Proving Temple's hypothesis for ¹A₁, ³A₁ and ³B₂ in BH₃⁶⁺ (triangle with a tail, R = 1.25 bohr)

Two electrons move in the continuum around fixed nuclei: H(1), H(2) and B form an equilateral triangle of side R, and H(3) is a distance R beyond B, on the line from the triangle's centre, where R = 1.25. In atomic units Ĥ = h₁ + h₂ + 1/r₁₂, with h = −∇²/2 − 1/r_H(1) − 1/r_H(2) − 5/r_B − 1/r_H(3). Energies omit the nuclear repulsion, 1/1.25 + 3·5/1.25 + 2·1/2.415 ≈ 13.628. The point group is C2v, with H(1) at (0, 0.63, −0.97), H(2) at (0, −0.63, −0.97), B at (0, 0, 0.11) and H(3) at (0, 0, 1.36). In each of the sectors ¹A₁ (totally symmetric), ³A₁ and ³B₂ (transforming like y), the levels are E₀ ≤ E₁ ≤ …, with each multiplet counted once. How much repulsion must a bound on E₁ keep for Temple's inequality to bound E₀?

Bounds are rounded outwards (lower ones and ρ down, upper ones up). Gaps and widths come from the printed numbers, and the gaps are rounded up.

For a normalized ψ of K symmetrized correlated Gaussians, λ = ⟨Ĥ⟩ is an upper bound and r = (Ĥ − λ)ψ is the residual. If λ < ρ ≤ E₁, then (Ĥ − E₀)(Ĥ − ρ) ≥ 0, which gives Temple's E₀ ≥ λ − ‖r‖²/(ρ − λ). Even with half its kinetic energy, h is certified to stay above −30. So with T the electrons' kinetic energy and any s > 0, Ĥ + c ≥ (T + s)/2 for c = 60 + s/2. Dividing the product by Ĥ + c discounts the residual's short wavelengths, and gives the weighted bound E₀ ≥ λ − μ(ρ + c)/(ρ − λ) for a certified μ ≥ 2⟨r|(T + s)⁻¹|r⟩. Both norms are rounded up far enough to cover the rounding of λ.

The states of h below −1.54 are counted by the eigenvalues above 1 of its Birman–Schwinger kernel. Expanding that in 2024 Sturmians, with a bound on the rest, shows that eigenvalue number 31 is at most 0.939, so there are only 30: 13×a₁ + 7×b₂ + 7×b₁ + 3×a₂. Gaussian orbitals |i⟩ approximate those, and 6×a₁ + 3×b₂ + 3×b₁ + a₂ more, marked °, allow for correlation. Bounds on their residuals prove h ≥ Σ eᵢ|i⟩⟨i| − 1.54(1 − P), where P projects on all 43. These are the main ones used below, with their radius about the centre of charge, their mean inverse distance from each kind of centre (which shows where they sit) and their e:

orbital | √⟨r²⟩ | ⟨1/r_H(1)⟩ | ⟨1/r_B⟩ | ⟨1/r_H(3)⟩ | e
1a₁ | 0.364 | 0.80 | 5.00 | 0.80 | −14.906
2a₁ | 1.03 | 1.21 | 1.26 | 0.61 | −5.991
1b₂ | 1.01 | 0.86 | 1.30 | 0.66 | −5.391
3a₁ | 1.22 | 0.58 | 1.32 | 1.25 | −5.373
4a₁ | 1.5 | 0.79 | 0.84 | 0.79 | −3.546
2b₂ | 1.5 | 0.99 | 0.81 | 0.59 | −3.545
5a₁ | 1.9 | 0.69 | 0.82 | 0.71 | −3.156
3b₂ | 2.1 | 0.51 | 0.71 | 0.54 | −2.801
7a₁ | 2.3 | 0.44 | 0.72 | 0.62 | −2.741
5b₂ | 2.9 | 0.49 | 0.45 | 0.36 | −1.929
11a₁ | 3.3 | 0.40 | 0.45 | 0.42 | −1.817
13a₁ | 3.8 | 0.30 | 0.43 | 0.39 | −1.646
8b₂° | 1.9 | 1.52 | 0.78 | 0.46 | −0.723
9b₂° | 1.6 | 0.72 | 1.43 | 0.74 | −0.466
17a₁° | 1.6 | 0.82 | 2.35 | 0.67 | −0.156
18a₁° | 1.7 | 0.86 | 2.02 | 0.70 | 0.029
19a₁° | 0.92 | 1.13 | 4.50 | 0.95 | 2.081

Without repulsion a configuration has its bare energy, the sum of its e. A state with an electron outside P is only known to lie above −14.906 − 1.54 = −16.446, a ceiling on every bound from these orbitals. Bazley's projection restores part of the repulsion: by Cauchy–Schwarz, 1/r₁₂ is at least the operator that is (Q r₁₂ Q)⁻¹ on a set Q of configurations and 0 elsewhere, so that replacement lowers every level. A bound is set either by an eigenvalue of the matrix inside Q or by something left outside. Q starts from the lowest two configurations. Each later step adds the lowest one outside if that holds the bound down, and otherwise the one that gains most at that step. The first few give a certificate: with their bare energies D on a diagonal and a rounded matrix M ≥ Q r₁₂ Q, completing squares in D + M⁻¹ − x leaves as many negative ones as there are eigenvalues below x. That is done with the exact M⁻¹ and shown rounded, without terms under 0.0005, and rounding M and x can leave it a little below the table's row for the same configurations. The conclusions use each table's last row, and not these short certificates. Each table also shows how far below λ the two bounds on E₀ fall with that ρ, rounded up.

¹A₁ has 19·20/2 (a₁⊗a₁) + 10·11/2 (b₂⊗b₂) + 10·11/2 (b₁⊗b₁) + 4·5/2 (a₂⊗a₂) = 310 configurations. With K = 128 (27 s), λ = −26.8354111, ‖r‖² = 2.97, s = 20, c = 70 and μ = 3.15×10⁻⁶.

added to Q | its bare energy | ρ set by | ρ | ρ − λ | Temple gap | weighted gap
nothing |  | 1a₁ 2a₁ | −20.897 | 5.9384111 | 0.501 | 0.0000261
(1a₁)² | −14.906 − 14.906 = −29.812 | 1a₁ 2a₁ | −20.897 | 5.9384111 | 0.501 | 0.0000261
1a₁ 2a₁ | −14.906 − 5.991 = −20.897 | 1a₁ 3a₁ | −20.279 | 6.5564111 | 0.453 | 0.0000239
1a₁ 3a₁ | −14.906 − 5.373 = −20.279 | Q's matrix | −19.917 | 6.9184111 | 0.430 | 0.0000229
1a₁ 5a₁ | −14.906 − 3.156 = −18.062 | Q's matrix | −19.871 | 6.9644111 | 0.427 | 0.0000227
1a₁ 17a₁° | −14.906 − 0.156 = −15.062 | Q's matrix | −19.852 | 6.9834111 | 0.426 | 0.0000227
1a₁ 11a₁ | −14.906 − 1.817 = −16.723 | Q's matrix | −19.833 | 7.0024111 | 0.425 | 0.0000226
all 310 |  | Q's matrix | −19.756 | 7.0794111 | 0.420 | 0.0000224

Dropping the repulsion already gives ρ > λ. For the first three, with x = −19.918:

rows of M | rows of M⁻¹, to four decimals | diagonal of D + M⁻¹ − x
0.439  −0.063  −0.116 | 2.3589  0.1276  0.2374 | −7.5351
−0.063  1.031  0.072 | 0.1276  0.9812  −0.0501 | 0.0022
−0.116  0.072  1.114 | 0.2374  −0.0501  0.9256 | 0.5646

The quadratic form is about −7.535(v₁ − 0.017v₂ − 0.032v₃)² + 0.572(v₃ − 0.081v₂)² + 0.0007v₂². Outside Q nothing is below 1a₁ 4a₁ at −18.452, so E₁ ≥ −19.918, against the table's −19.917.

³A₁ has 19·18/2 (a₁⊗a₁) + 10·9/2 (b₂⊗b₂) + 10·9/2 (b₁⊗b₁) + 4·3/2 (a₂⊗a₂) = 267 configurations. With K = 256 (95 s), λ = −19.847544, ‖r‖² = 2.34, s = 20, c = 70 and μ = 7.73×10⁻⁶.

added to Q | its bare energy | ρ set by | ρ | ρ − λ | Temple gap | weighted gap
nothing |  | 1a₁ 3a₁ | −20.279 | −0.431456 | no bound | no bound
1a₁ 2a₁ | −14.906 − 5.991 = −20.897 | Q's matrix | −19.969 | −0.121456 | no bound | no bound
1a₁ 3a₁ | −14.906 − 5.373 = −20.279 | Q's matrix | −19.397 | 0.450544 | 5.20 | 0.000869
1a₁ 7a₁ | −14.906 − 2.741 = −17.647 | Q's matrix | −19.369 | 0.478544 | 4.89 | 0.000818
1a₁ 18a₁° | −14.906 + 0.029 = −14.877 | Q's matrix | −19.361 | 0.486544 | 4.81 | 0.000805
1a₁ 13a₁ | −14.906 − 1.646 = −16.552 | Q's matrix | −19.348 | 0.499544 | 4.69 | 0.000784
1a₁ 19a₁° | −14.906 + 2.081 = −12.825 | Q's matrix | −19.336 | 0.511544 | 4.58 | 0.000766
all 267 |  | Q's matrix | −19.297 | 0.550544 | 4.26 | 0.000712

In this order it takes two configurations to lift ρ above λ. For the first three, with x = −19.371:

rows of M | rows of M⁻¹, to four decimals | diagonal of D + M⁻¹ − x
1.079  −0.057  0.042 | 0.9295  0.0432  −0.0118 | −0.5965
−0.057  1.142  −0.313 | 0.0432  0.9139  0.1317 | 0.0059
0.042  −0.313  2.158 | −0.0118  0.1317  0.4827 | 2.2067

The quadratic form is about 2.207(v₃ − 0.005v₁ + 0.060v₂)² − 0.597(v₁ − 0.074v₂)² + 0.0013v₂². Outside Q nothing is below 1a₁ 4a₁ at −18.452, so E₁ ≥ −19.371, against the table's −19.369.

³B₂ has 19·10 (a₁⊗b₂) + 10·4 (b₁⊗a₂) = 230 configurations. With K = 256 (86 s), λ = −19.180933, ‖r‖² = 2.47, s = 20, c = 70 and μ = 1.79×10⁻⁵.

added to Q | its bare energy | ρ set by | ρ | ρ − λ | Temple gap | weighted gap
nothing |  | 1a₁ 2b₂ | −18.451 | 0.729933 | 3.39 | 0.001265
1a₁ 1b₂ | −14.906 − 5.391 = −20.297 | 1a₁ 2b₂ | −18.451 | 0.729933 | 3.39 | 0.001265
1a₁ 2b₂ | −14.906 − 3.545 = −18.451 | Q's matrix | −17.769 | 1.411933 | 1.75 | 0.000663
1a₁ 5b₂ | −14.906 − 1.929 = −16.835 | Q's matrix | −17.749 | 1.431933 | 1.73 | 0.000654
1a₁ 9b₂° | −14.906 − 0.466 = −15.372 | Q's matrix | −17.724 | 1.456933 | 1.70 | 0.000643
1a₁ 8b₂° | −14.906 − 0.723 = −15.629 | Q's matrix | −17.720 | 1.460933 | 1.70 | 0.000641
3a₁ 2b₂ | −5.373 − 3.545 = −8.918 | Q's matrix | −17.720 | 1.460933 | 1.70 | 0.000641
all 230 |  | Q's matrix | −17.705 | 1.475933 | 1.68 | 0.000635

Dropping the repulsion already gives ρ > λ. For the first three, with x = −17.75:

rows of M | rows of M⁻¹, to four decimals | diagonal of D + M⁻¹ − x
1.023  −0.130  −0.018 | 0.9895  0.0913  0.0192 | −1.5575
−0.130  1.493  −0.399 | 0.0913  0.7044  0.0999 | 0.0034
−0.018  −0.399  2.829 | 0.0192  0.0999  0.3677 | 1.2827

The quadratic form is about −1.558(v₁ − 0.059v₂ − 0.012v₃)² + 1.283(v₃ + 0.079v₂)² + 0.0008v₂². Outside Q nothing is below 1a₁ 3b₂ at −17.707, so E₁ ≥ −17.75, against the table's −17.749.

Below, E₀ is enclosed by λ and the smallest gap. Separate Ritz calculations bound E₁ from above. The width of E₀'s enclosure is given relative to the ionization energy (the ion's ground energy, from a separate trial function, less this level's upper bound: −14.901 + 26.835 = 11.934 for ¹A₁, −14.901 + 19.847 = 4.946 for ³A₁, −14.901 + 19.180 = 4.279 for ³B₂).

sector | leading configurations of E₀ → E₁ (uncertified) | E₀ | width | E₁ | E₁ − E₀
¹A₁ | (1a₁)² (98%) → 1a₁ 2a₁ (96%) | [−26.8354335, −26.8354111] | 0.00019% | [−19.756, −19.714] | [7.079, 7.122]
³A₁ | 1a₁ 2a₁ (97%) → 1a₁ 3a₁ (97%) | [−19.848256, −19.847544] | 0.014% | [−19.297, −19.277] | [0.550, 0.572]
³B₂ | 1a₁ 1b₂ (97%) → 1a₁ 2b₂ (97%) | [−19.181568, −19.180933] | 0.015% | [−17.705, −17.684] | [1.475, 1.498]

The second Ritz value of ψ's Gaussians, −19.611 in ¹A₁, is above E₁ and would be a false ρ. The lowest triplet is ³A₁, as the same methods give ³B₂ ≥ −19.181568, ³B₁ ≥ −19.004 and ³A₂ ≥ −17.214.